Bottom of the lowest band, from local energies, in a tetragonal lattice with space group P4₂/m

A particle in the infinite continuum has H = −∇² + V, where

V = −0.1 C₁ + 0.1 C₂ − 0.1 C₃
C₁ = cos x + cos y
C₂ = cos x cos z − cos y cos z
C₃ = sin x sin y cos z

The coordinates are the phases bᵢ·r of the cell's reciprocal basis, so ∇² = ∂x² + ∂y² + 0.25∂z², with energies in units of ħ²b₁²/2m. Reciprocal vectors G = (h, j, l) have integer entries, and |G|² = h² + j² + 0.25l². Bound the least energy E₀, which is measured from V's mean.

Bounds are rounded outwards (lower ones down, upper ones up). Percentages come from the printed numbers.

Term by term V ≥ −(0.1×2 + 0.1×2 + 0.1×1) = −0.5, and subdividing the cell proves V ≥ v = −0.224. To improve on E₀ ≥ −0.224, write H = (∇ + ∇S)†·(∇ + ∇S) + ε, with S real and periodic. Here ε = V + ∇²S − |∇S|² is the local energy of exp(−S). The first term is nonnegative and annihilates exp(−S), so min ε ≤ E₀ ≤ max ε (Barta).

Build S from C₁, C₂ and C₃. Each symmetrized wave C below has −∇²C = tC, so its coefficient in ∇Cᵢ·∇Cⱼ is that in CᵢCⱼ times (tᵢ + tⱼ − t)/2.

wave | t | size at most
C₁ | 1 | 2
C₂ | 1.25 | 2
C₃ | 2.25 | 1
C₄ = cos 2z | 1 | 1
C₅ = cos x cos y | 2 | 1
C₆ = cos x cos y cos 2z | 3 | 1
C₇ = cos 2x + cos 2y | 4 | 2
C₈ = cos 2x cos z − cos 2y cos z | 4.25 | 2
C₉ = cos(2x + y) + cos(x − 2y) | 5 | 2
C₁₀ = cos 2x cos 2z + cos 2y cos 2z | 5 | 2
C₁₁ = cos(2x − y) + cos(x + 2y) | 5 | 2
C₁₂ = cos(2x + y) cos z − cos(x − 2y) cos z | 5.25 | 2
C₁₃ = cos(2x − y) cos z − cos(x + 2y) cos z | 5.25 | 2
C₁₄ = cos(2x + y) cos 2z + cos(x − 2y) cos 2z | 6 | 2
C₁₅ = cos(2x − y) cos 2z + cos(x + 2y) cos 2z | 6 | 2
C₁₆ = cos 2x cos 2y | 8 | 1
C₁₇ = cos 2x cos 2y cos 2z | 9 | 1

C₁² = 1 + 2 C₅ + (1/2) C₇, so |∇C₁|² = 1 − (1/2) C₇
C₁C₂ = (1/2) C₈, so ∇C₁·∇C₂ = −(1/2) C₈
C₁C₃ = −(1/4) C₁₂ + (1/4) C₁₃, so ∇C₁·∇C₃ = (1/4) C₁₂ − (1/4) C₁₃
C₂² = 1/2 + (1/2) C₄ − C₅ − C₆ + (1/4) C₇ + (1/4) C₁₀, so |∇C₂|² = 5/8 + (3/8) C₄ − (1/4) C₅ + (1/4) C₆ − (3/16) C₇ − (5/16) C₁₀
C₂C₃ = −(1/8) C₉ + (1/8) C₁₁ − (1/8) C₁₄ + (1/8) C₁₅, so ∇C₂·∇C₃ = (3/32) C₉ − (3/32) C₁₁ + (5/32) C₁₄ − (5/32) C₁₅
C₃² = 1/8 + (1/8) C₄ − (1/8) C₇ − (1/8) C₁₀ + (1/8) C₁₆ + (1/8) C₁₇, so |∇C₃|² = 9/32 + (7/32) C₄ − (1/32) C₇ + (1/32) C₁₀ − (7/32) C₁₆ − (9/32) C₁₇

For S = s₁C₁ + s₂C₂ + s₃C₃, ε has mean −s₁² − 0.625 s₂² − 0.28125 s₃², and its terms include C₁ times −0.1 − s₁, C₂ times 0.1 − 1.25 s₂ and C₃ times −0.1 − 2.25 s₃.

The coefficients −0.1, 0.08 and −2/45 would make ∇²S cancel V. Tuned for a term-by-term estimate, S = −0.1 C₁ + 0.08 C₂ − 0.044 C₃ gives
ε = −0.0145445 − 0.001 C₃ − 0.0028235 C₄ + 0.0016 C₅ − 0.0016 C₆ + 0.0062605 C₇ − 0.008 C₈ + 0.00066 C₉ + 0.0019395 C₁₀ − 0.00066 C₁₁ − 0.0022 C₁₂ + 0.0022 C₁₃ + 0.0011 C₁₄ − 0.0011 C₁₅ + 0.0004235 C₁₆ + 0.0005445 C₁₇.
The waves add up to at most 0.05624 in size, so E₀ ≥ −0.0708.

Tuned for the true minimum, S = −0.093 C₁ + 0.074 C₂ − 0.043 C₃ gives
ε = −0.01259153125 − 0.007 C₁ + 0.0075 C₂ − 0.00325 C₃ − 0.00245796875 C₄ + 0.001369 C₅ − 0.001369 C₆ + 0.00540903125 C₇ − 0.006882 C₈ + 0.000596625 C₉ + 0.00165346875 C₁₀ − 0.000596625 C₁₁ − 0.0019995 C₁₂ + 0.0019995 C₁₃ + 0.000994375 C₁₄ − 0.000994375 C₁₅ + 0.00040446875 C₁₆ + 0.00052003125 C₁₇.
At (π/2, π/2, 0), ε ≈ −0.0315, and subdivision proves −0.0327 ≤ ε ≤ 0.016 everywhere.

Since min ε is concave in S, it can be maximized numerically, and then proved by subdivision. The listed waves join S in order of their terms' sizes in the last ε above. The shortfall is measured from the upper end of −0.0144178 ≤ E₀ ≤ −0.0144177, which Ritz's method and a Schur complement give in 564 fully symmetric functions (the ground state is positive, so it has that symmetry).

waves in S | rounded coefficients of C₁, C₂, C₃ | E₀ ≥ | relative shortfall | time
C₁, C₂ and C₃ | −0.092, 0.074, −0.043 | −0.0325 | 125% | 0.1 s
+ C₇, C₈ | −0.098, 0.079, −0.044 | −0.0235 | 63% | 0.2 s
+ C₁₀, C₁₂, C₁₃ | −0.098, 0.078, −0.043 | −0.0221 | 53% | 0.3 s
+ C₄, C₅, C₆, C₁₄, C₁₅ | −0.099, 0.079, −0.045 | −0.0165 | 14% | 2.0 s
+ C₉, C₁₁, C₁₆, C₁₇ | −0.099, 0.079, −0.044 | −0.0155 | 7.5% | 0.6 s
+ 17 more from the previous row's ε | −0.099, 0.080, −0.044 | −0.014511 | 0.65% | 1.2 s

The dual of the first row minimizes the energy over densities subject only to the uncertainty relation ⟨−∇²⟩ ≥ (1/4) ⟨C₁⟩²/⟨1 − (1/2) C₇⟩ and those for other mixtures of C₁, C₂ and C₃. These means are uncertified:

mean of | relaxed density | ground state
C₁ | 0.37 | 0.20
C₂ | −0.19 | −0.08
C₃ | 0.041 | 0.011
−∇² | 0.028 | 0.014

Second-order perturbation theory gives −0.1²×1/1 − 0.1²×(1/2)/1.25 − 0.1²×(1/8)/2.25 ≈ −0.014556, which is provably too low, by about 0.96% of |E₀|.